A lower bound worked in full for H₂BSiH₂, (3e, 4o)

The model geometry is planar C2v, with these bond lengths in Å: B–Si 1.93; B–H1, B–H2 1.20; Si–H3, Si–H4 1.49. Angles: H1–B–Si 120°, H3–Si–B 125°. H is the Coulomb Hamiltonian of 3 electrons in the 4 natural orbitals of a ²B₁ CASSCF/cc-pVDZ solution, with 10 inner orbitals (6 a₁, 1 b₁, 3 b₂) kept full.

Orbitals (C2v labels; main atomic weights):
1 (a₁): σ(B–Si); Si 3p 35%, B 2p 32%, B 2s 15%
2 (b₁): π(B–Si); Si 3p 76%, B 2p 23%
3 (a₁): σ*(B–Si); Si 3s 28%, B 2p 22%, B 2s 15%, non-valence 17%
4 (b₁): π*(B–Si); B 2p 48%, Si 3p 17%, non-valence 35%

With E_pq = Σ_σ a†_pσ a_qσ, and leaving out the constant energy of the nuclei and inner orbitals, H = Σ h_pq E_pq + ½ Σ (pq|rs)(E_pq E_rs − δ_qr E_ps). The integrals below, rounded to whole millihartrees (mEh), define this finite model, whose lower bounds say nothing about the continuum. Those not related to them by permutation symmetry are zero.
h₁₁ = −1365, h₂₂ = −960, h₃₃ = −737, h₄₄ = −734, h₁₃ = −94, h₂₄ = −116
(11|11) = 515, (22|22) = 327, (33|33) = 452, (44|44) = 394, (11|22) = 349, (11|33) = 459, (11|44) = 401, (22|33) = 338, (22|44) = 322, (33|44) = 389
(12|12) = 42, (13|13) = 102, (14|14) = 46, (23|23) = 36, (24|24) = 70, (34|34) = 28
(11|13) = 85, (11|24) = 76, (12|14) = 35, (12|23) = −22, (12|34) = 23, (13|24) = 59, (13|33) = 85, (13|44) = 72, (14|23) = −1, (14|34) = 29, (22|24) = 9, (23|34) = −4, (24|33) = 55, (24|44) = 61

Enclose its lowest doublet energy E by a trial state and a certificate short enough to check.

Energy bounds are rounded outwards (lower ones down, upper ones up), and floors on eigenvalues and the certificate's constant are rounded down. Gaps come from the printed energies.

The determinant Φ with occupations |2100⟩ has E₀ = 2h₁₁ + h₂₂ + (11|11) + 2(11|22) − (12|12) = −2519. These orthogonal functions have its spin:
E₃₁²Φ/2, with coupling to Φ (13|13) = 102, lies −2h₁₁ + 2h₃₃ − (11|11) + (33|33) − 2(11|22) + 2(22|33) + (12|12) − (23|23) = 1177 above it
E₃₁E₄₂Φ, with squared norm 2 and coupling to Φ 2(13|24) − (14|23) = 119
E₄₁²Φ/2, with coupling to Φ (14|14) = 46
E₂₁E₄₁Φ, with coupling to Φ (12|14) = 35
E₂₁E₃₂Φ, with squared norm 2 and coupling to Φ −h₁₃ − (11|13) + 2(12|23) = −35
On Φ and these, H − E₀ has the lower triangle [0; 102, 1177; 119, 95, 1994; 46, 28, −22, 1059; 35, −4, 44, −46, 766; −35, 31, −58, −29, −47, 1152]. The coefficients 1, −0.08, −0.05, −0.04, −0.04, 0.03 give E ≤ −2519 − 19.2634/1.0164 ≤ −2537.95. Full CI, which is numerically exact, gives E ≤ −2538.368, so the correlation energy E₀ − E is 19.368 mEh.

On 3 electrons, H is a sum over pairs of K = (h + h′)/2 + v, where h and h′ act on the pair's two electrons and v is their repulsion. A doublet has on average 1.5 singlet and 1.5 triplet pairs. Each costs at least K's lowest eigenvalue for its spin (the D condition). The normalized pair 11 has 2×(−1365)/2 + 515 = −850.0, and 12 has (−1365 − 960)/2 + 349 ± 42. Here are K's blocks, as rounded lower triangles, each with a floor on its eigenvalues that was proved by exact elimination.
Singlet 11, 13, 22, 24, 33, 44: [−850.0; 53.7, −490.0; 42.0, −31.1, −633.0; 49.5, 22.0, −69.3, −455.0; 102.0, 53.7, 36.0, −5.7, −285.0; 46.0, 41.0, 70.0, 4.2, 28.0, −340.0] ≥ −888.0
Singlet 12, 14, 23, 34: [−771.5; 53.0, −602.5; −69.0, 82.0, −474.5; 58.0, 54.0, −7.0, −318.5] ≥ −813.7
Triplet 12, 14, 23, 34: [−855.5; −17.0, −694.5; 25.0, −36.0, −546.5; 60.0, −4.0, −1.0, −374.5] ≥ −866.0
Triplet 13, 24: [−694.0; 24.0, −595.0] ≥ −699.6
So E ≥ −1.5×888.0 − 1.5×866.0 = −2631.0, a gap of 478% of the correlation energy.

Holes give the Q condition. The full shell has the Fock elements F₁₁ = −1365 + 515 + 2×349 − 42 + 2×459 − 102 + 2×401 − 46 = 1378, F₂₂ = −960 + 327 + 2×349 − 42 + 2×338 − 36 + 2×322 − 70 = 1237, F₃₃ = −737 + 452 + 2×459 − 102 + 2×338 − 36 + 2×389 − 28 = 1921, F₄₄ = −734 + 394 + 2×401 − 46 + 2×322 − 70 + 2×389 − 28 = 1740, F₁₃ = 213 and F₂₄ = 185, and the energy tr(h + F) = 2480. Its 5 holes have −F for h and the same repulsion, and form 4 singlet and 6 triplet pairs.
Singlet 11, 13, 22, 24, 33, 44: [−174.0; 44.9, −263.8; 42.0, −31.1, −291.5; 49.5, 22.0, −52.7, −352.3; 102.0, 44.9, 36.0, −5.7, −508.5; 46.0, 41.0, 70.0, 20.9, 28.0, −476.0] ≥ −545.8
Singlet 12, 14, 23, 34: [−262.8; 64.8, −332.5; −75.3, 82.0, −415.5; 58.0, 47.8, 4.8, −498.3] ≥ −518.2
Triplet 12, 14, 23, 34: [−346.8; −5.3, −424.5; 31.3, −36.0, −487.5; 60.0, −10.3, −12.8, −554.3] ≥ −577.3
Triplet 13, 24: [−467.8; 24.0, −492.3] ≥ −507.0
So E ≥ 2480 − 4×545.8 − 6×577.3 = −3167.0, a gap of 3246%.

Subtracting squares first does better. Let γ_pq = ⟨E_pq⟩ and Γ_pq,rs = Σ_στ ⟨a†_pσ a†_qτ a_sτ a_rσ⟩ = Γ_qp,sr = Γ_rs,pq in a real state, so that ⟨H⟩ = Σ h_pq γ_pq + ½ Σ (pr|qs) Γ_pq,rs. ‖B‖² is ⟨B†B⟩ summed over any spin components, P†_pq = a†_p↑a†_q↓ + a†_q↑a†_p↓ (one term if p = q), and σ_pq = a†_p σ a_q with Pauli's matrices.
s₁ = ‖σ₁₃ − 0.5σ₁₁ − 0.08σ₃₁ + 0.06σ₂₂‖² = 0.7692γ₁₁ + 0.0108γ₂₂ + 3γ₃₃ − 3γ₁₃ − 0.75Γ₁₁,₁₁ + 0.06Γ₁₂,₁₂ + 0.12Γ₁₂,₂₁ − 2.0128Γ₁₃,₁₃ − 1.0064Γ₁₃,₃₁ − 0.0108Γ₂₂,₂₂ + 2.76Γ₁₁,₁₃ + 0.48Γ₁₁,₃₃ − 0.2208Γ₁₂,₂₃ − 0.1104Γ₁₂,₃₂
s₂ = ‖E₁₄ + 0.78E₁₂ − 0.14E₃₂ + 0.08E₄₁‖² = 0.0064γ₁₁ + 0.628γ₂₂ + γ₄₄ + 1.56γ₂₄ + 0.6084Γ₁₂,₂₁ + 1.0064Γ₁₄,₄₁ + 0.0196Γ₂₃,₃₂ + 0.1248Γ₁₁,₂₄ + 0.16Γ₁₁,₄₄ − 0.2184Γ₁₂,₂₃ + 1.56Γ₁₂,₄₁ − 0.28Γ₁₂,₄₃ − 0.0224Γ₁₃,₄₂
s₃ = ‖E₁₃ + 0.47E₂₄ + 0.15E₄₂ + 0.12E₃₁‖² = 0.0144γ₁₁ + 0.0225γ₂₂ + γ₃₃ + 0.2209γ₄₄ + 1.0144Γ₁₃,₃₁ + 0.2434Γ₂₄,₄₂ + 0.24Γ₁₁,₃₃ + 0.4128Γ₁₂,₃₄ + 0.976Γ₁₄,₃₂ + 0.141Γ₂₂,₄₄
s₄ = ‖P†₁₁ + 0.34P†₂₂ + 0.09P†₃₃ + 0.07P†₂₄‖² = 1.1335 − γ₁₁ − 0.1205γ₂₂ − 0.0081γ₃₃ − 0.0049γ₄₄ − 0.0476γ₂₄ + 0.5Γ₁₁,₁₁ + 0.0578Γ₂₂,₂₂ + 0.0049Γ₂₄,₂₄ + 0.0049Γ₂₄,₄₂ + 0.00405Γ₃₃,₃₃ + 0.34Γ₁₁,₂₂ + 0.14Γ₁₁,₂₄ + 0.09Γ₁₁,₃₃ + 0.0476Γ₂₂,₂₄ + 0.0306Γ₂₂,₃₃ + 0.0126Γ₂₄,₃₃
s₅ = ‖E₁₂ − 0.78E₁₄ − 0.02E₃₂ − 0.01E₄₁‖² = 0.0001γ₁₁ + 1.0004γ₂₂ + 0.6084γ₄₄ − 1.56γ₂₄ + Γ₁₂,₂₁ + 0.6085Γ₁₄,₄₁ + 0.0004Γ₂₃,₃₂ − 0.02Γ₁₁,₂₄ + 0.0156Γ₁₁,₄₄ − 0.04Γ₁₂,₂₃ − 1.56Γ₁₂,₄₁ + 0.0312Γ₁₂,₄₃ + 0.0004Γ₁₃,₄₂
s₆ = ‖σ₁₄ − 0.07σ₂₁ − 0.07σ₃₂ − 0.05σ₄₁‖² = 0.0222γ₁₁ + 0.0147γ₂₂ + 3γ₄₄ − 0.0098Γ₁₂,₁₂ − 0.0049Γ₁₂,₂₁ − 2.005Γ₁₄,₁₄ − 1.0025Γ₁₄,₄₁ − 0.0098Γ₂₃,₂₃ − 0.0049Γ₂₃,₃₂ + 0.42Γ₁₁,₂₄ + 0.3Γ₁₁,₄₄ − 0.014Γ₁₂,₁₄ + 0.28Γ₁₂,₃₄ − 0.007Γ₁₂,₄₁ + 0.14Γ₁₂,₄₃ − 0.0294Γ₁₃,₂₂ − 0.014Γ₁₃,₂₄ − 0.007Γ₁₃,₄₂
s₇ = ‖E₁₄ − 0.43E₂₃ + 0.1E₂₁ + 0.07E₄₁‖² = 0.0149γ₁₁ + 0.1849γ₃₃ + γ₄₄ − 0.086γ₁₃ + 0.01Γ₁₂,₂₁ + 1.0049Γ₁₄,₄₁ + 0.1849Γ₂₃,₃₂ + 0.2Γ₁₁,₂₄ + 0.14Γ₁₁,₄₄ − 0.086Γ₁₂,₂₃ + 0.014Γ₁₂,₄₁ − 0.0602Γ₁₂,₄₃ − 0.86Γ₁₃,₄₂

In ⟨H⟩ − 47.5s₁ − 60s₂ − 215.1s₃ − 121.7s₄ − 20s₅ − 73.1s₆ − 62s₇, these coefficients change:
constant: −1.1335×121.7 ≥ −137.95
γ₁₁: −1365 − 0.7692×47.5 − 0.0064×60 − 0.0144×215.1 + 121.7 − 0.0001×20 − 0.0222×73.1 − 0.0149×62 ≈ −1285.87
γ₂₂: −960 − 0.0108×47.5 − 0.628×60 − 0.0225×215.1 + 0.1205×121.7 − 1.0004×20 − 0.0147×73.1 ≈ −1009.45
γ₃₃: −737 − 3×47.5 − 215.1 + 0.0081×121.7 − 0.1849×62 ≈ −1105.08
γ₄₄: −734 − 60 − 0.2209×215.1 + 0.0049×121.7 − 0.6084×20 − 3×73.1 − 62 ≈ −1134.39
γ₁₃: −188 + 3×47.5 + 0.086×62 ≈ −40.17
γ₂₄: −232 − 1.56×60 + 0.0476×121.7 + 1.56×20 ≈ −288.61
Γ₁₁,₁₁: 257.5 + 0.75×47.5 − 0.5×121.7 ≈ 232.28
Γ₁₂,₁₂: 349 − 0.06×47.5 + 0.0098×73.1 ≈ 346.87
Γ₁₂,₂₁: 42 − 0.12×47.5 − 0.6084×60 − 20 + 0.0049×73.1 − 0.01×62 ≈ −20.47
Γ₁₃,₁₃: 459 + 2.0128×47.5 ≈ 554.61
Γ₁₃,₃₁: 102 + 1.0064×47.5 − 1.0144×215.1 ≈ −68.39
Γ₁₄,₁₄: 401 + 2.005×73.1 ≈ 547.57
Γ₁₄,₄₁: 46 − 1.0064×60 − 0.6085×20 + 1.0025×73.1 − 1.0049×62 ≈ −15.58
Γ₂₂,₂₂: 163.5 + 0.0108×47.5 − 0.0578×121.7 ≈ 156.98
Γ₂₃,₂₃: 338 + 0.0098×73.1 ≈ 338.72
Γ₂₃,₃₂: 36 − 0.0196×60 − 0.0004×20 + 0.0049×73.1 − 0.1849×62 ≈ 23.71
Γ₂₄,₂₄: 322 − 0.0049×121.7 ≈ 321.4
Γ₂₄,₄₂: 70 − 0.2434×215.1 − 0.0049×121.7 ≈ 17.05
Γ₃₃,₃₃: 226 − 0.00405×121.7 ≈ 225.51
Γ₁₁,₁₃: 170 − 2.76×47.5 = 38.9
Γ₁₁,₂₂: 42 − 0.34×121.7 ≈ 0.62
Γ₁₁,₂₄: 70 − 0.1248×60 − 0.14×121.7 + 0.02×20 − 0.42×73.1 − 0.2×62 ≈ 2.77
Γ₁₁,₃₃: 102 − 0.48×47.5 − 0.24×215.1 − 0.09×121.7 ≈ 16.62
Γ₁₁,₄₄: 46 − 0.16×60 − 0.0156×20 − 0.3×73.1 − 0.14×62 ≈ 5.48
Γ₁₂,₁₄: 152 + 0.014×73.1 ≈ 153.02
Γ₁₂,₂₃: −44 + 0.2208×47.5 + 0.2184×60 + 0.04×20 + 0.086×62 ≈ −14.28
Γ₁₂,₃₂: 0.1104×47.5 ≈ 5.24
Γ₁₂,₃₄: 118 − 0.4128×215.1 − 0.28×73.1 ≈ 8.74
Γ₁₂,₄₁: 70 − 1.56×60 + 1.56×20 + 0.007×73.1 − 0.014×62 ≈ 7.24
Γ₁₂,₄₃: −2 + 0.28×60 − 0.0312×20 − 0.14×73.1 + 0.0602×62 ≈ 7.67
Γ₁₃,₂₂: −44 + 0.0294×73.1 ≈ −41.85
Γ₁₃,₂₄: 46 + 0.014×73.1 ≈ 47.02
Γ₁₃,₄₂: −2 + 0.0224×60 − 0.0004×20 + 0.007×73.1 + 0.86×62 ≈ 53.17
Γ₁₄,₃₂: 118 − 0.976×215.1 ≈ −91.94
Γ₂₂,₂₄: 18 − 0.0476×121.7 ≈ 12.21
Γ₂₂,₃₃: 36 − 0.0306×121.7 ≈ 32.28
Γ₂₂,₄₄: 70 − 0.141×215.1 ≈ 39.67
Γ₂₄,₃₃: −8 − 0.0126×121.7 ≈ −9.53
Sharing each, unrounded, among its equal moments gives new integrals, and a new K.
Singlet 11, 13, 22, 24, 33, 44: [−821.32; 13.30, −709.26; 0.62, −29.59, −695.49; 1.96, 50.10, −93.41, −733.47; 16.62, 106.01, 32.28, −6.74, −654.06; 5.48, 41.01, 39.67, −15.77, 28.00, −740.39] ≥ −823.21
Singlet 12, 14, 23, 34: [−821.26; 7.98, −678.14; −14.56, −22.97, −694.84; 8.21, 90.96, −21.15, −702.73] ≥ −823.22
Triplet 12, 14, 23, 34: [−780.33; 0.74, −646.99; 0.28, 68.97, −742.26; 0.53, 32.96, 13.15, −758.73] ≥ −780.35
Triplet 13, 24: [−572.47; −3.07, −767.56] ≥ −767.62
So E ≥ −137.95 − 1.5×823.22 − 1.5×780.35 ≥ −2543.31, a gap of 26%, and with the short trial state −2543.31 ≤ E ≤ −2537.95.

What each square buys, with the weights optimized afresh each time:
square | E ≥ with those up to it | E ≥ with all but it
s₁ | −2591.8 | −2575.1
s₂ | −2575.0 | −2572.6
s₃ | −2567.9 | −2561.5
s₄ | −2560.2 | −2563.4
s₅ | −2548.1 | −2553.2
s₆ | −2544.0 | −2546.8
s₇ | −2543.3 | −2544.0

A semidefinite program over all squares of aa, a†a† and a†a (DQG) certifies −2540.45 (a gap of 11%, in 0.02 s). Adding T1 and T2′, the sums of two squares of cubic operators whose three-electron terms cancel, gives −2538.378 (a gap of 0.052%, in 0.04 s).